Lower bounds from spin-reflection positivity for a star with 8 arms in the Hubbard model

The nine sites have one orbital each, and the eight bonds are 1–2, 1–3, 1–4, 1–5, 1–6, 1–7, 1–8 and 1–9. The Hamiltonian is H = −t Σ hᵢⱼ + U Σ nᵢ↑nᵢ↓, where hᵢⱼ = Σσ (c†ᵢσ cⱼσ + h.c.) hops along a bond. Here t = 1 and U = 6, so energies are in units of t.

E(M) is the lowest energy of this finite lattice model with nine electrons and Sᶻ = M, that is, with total spin at least M. We certify these energies and the spin gap.

Bounds are rounded outwards (lower ones down, upper ones up), unless marked ≈. Differences and percentages come from the printed numbers.

Sites 2, 3, 4, 5, 6, 7, 8 and 9 form one sublattice, against one in the other, and we start from half the difference, M = 7/2. Exchange particles and holes for the down spins, with a sign on one sublattice. A state becomes a 9×9 matrix W, indexed by the occupations a of eight up electrons and b of eight down holes. H acts as L(W) = TW + WT + D∘W, where T is the spinless hopping, ∘ multiplies entries, and D(a, b) = 48 − 6a·b. The cross term is minus a Gram matrix.

Replacing a Hermitian W by |W| can't raise that term and changes no other, so some lowest state has W₀ ⪰ 0 (Lieb). If W ≻ 0 and L(W) ⪰ eW, then E(7/2) tr(W₀W) = tr(W₀L(W)) ≥ e tr(W₀W). This matrix form of Barta's bound needs only 9×9 factorizations for 81 amplitudes. The one-electron levels are ±2.828 and 0 (seven times). W = 1 has L(W) = 2T, so the lowest eight give e ≈ 2×(−2.828) = −5.656. The best determinant found gives −2.40557 and a converged Lanczos vector −2.58731. Errors below are measured from the latter, as shares of the correlation energy between the two, 0.18174.

The matrix exp(−βT) is a projected spin-density-wave state, and multiplying its entries by exp(−gD), a Gutzwiller factor, keeps it positive. With tr W² = 1 and δ = 10⁻⁷ added to the diagonal, the largest e and the Rayleigh quotient bracket E(7/2) (a dash is below −100):

β | g = 0 | g = 0.05 | g = 0.1 | g = 0.2 | g = 0.3
0.15 | [−3.8, −0.8] | [−4.2, −0.6] | [−4.5, −0.5] | [−5.0, −0.3] | [−5.3, −0.1]
0.3 | [−5.8, −1.4] | [−3.31, −1.2] | [−3.7, −1.0] | [−4.4, −0.6] | [−4.9, −0.3]
0.4 | [−15, −1.67] | [−3.47, −1.61] | [−3.30, −1.4] | [−4.1, −0.9] | [−4.7, −0.5]
0.7 | [−99, −1.80] | [−8.6, −2.15] | [−3.00, −2.20] | [−3.50, −1.69] | [−4.4, −1.0]
1.5 | [–, −1.4] | [−11.7, −2.05] | [−4.8, −2.42] | [−3.11, −2.26] | [−4.3, −1.5]
3 | [–, −1.3] | [−17, −1.99] | [−7.3, −2.39] | [−3.06, −2.28] | [−4.3, −1.5]

The best lower bound here, at β = 0.7 and g = 0.1, errs by 227%, and the best upper bound, at β = 1.5 and g = 0.1, by 92%.

After 4 Lanczos steps, W's eigenvalues begin 0.977, 0.113, 0.069, 0.069 and 0.069. With δ = 10⁻⁷ it proves −2.58733 ≤ E(7/2) ≤ −2.58731, in <0.01 s. Other sectors go the same way.

M | size of W | free electrons | E(M) ≥ | E(M) ≤ | E(M) − E(M − 1)
1/2 | 126 | −5.656 | −2.5874 | −2.5873 | –
3/2 | 84 | −5.656 | −2.5874 | −2.5873 | [−0.0001, 0.0001]
5/2 | 36 | −5.656 | −2.5874 | −2.5873 | [−0.0001, 0.0001]
7/2 | 9 | −5.656 | −2.5874 | −2.5873 | [−0.0001, 0.0001]
9/2 | 1 | 0.000 | 0.0000 | 0.0000 | [2.5873, 2.5874]

So E(7/2) belongs to an octet, no state lies more than 0.0001 below it, and the lowest state of higher spin is 2.5873 to 2.5874 above it, against 5.656 for free electrons.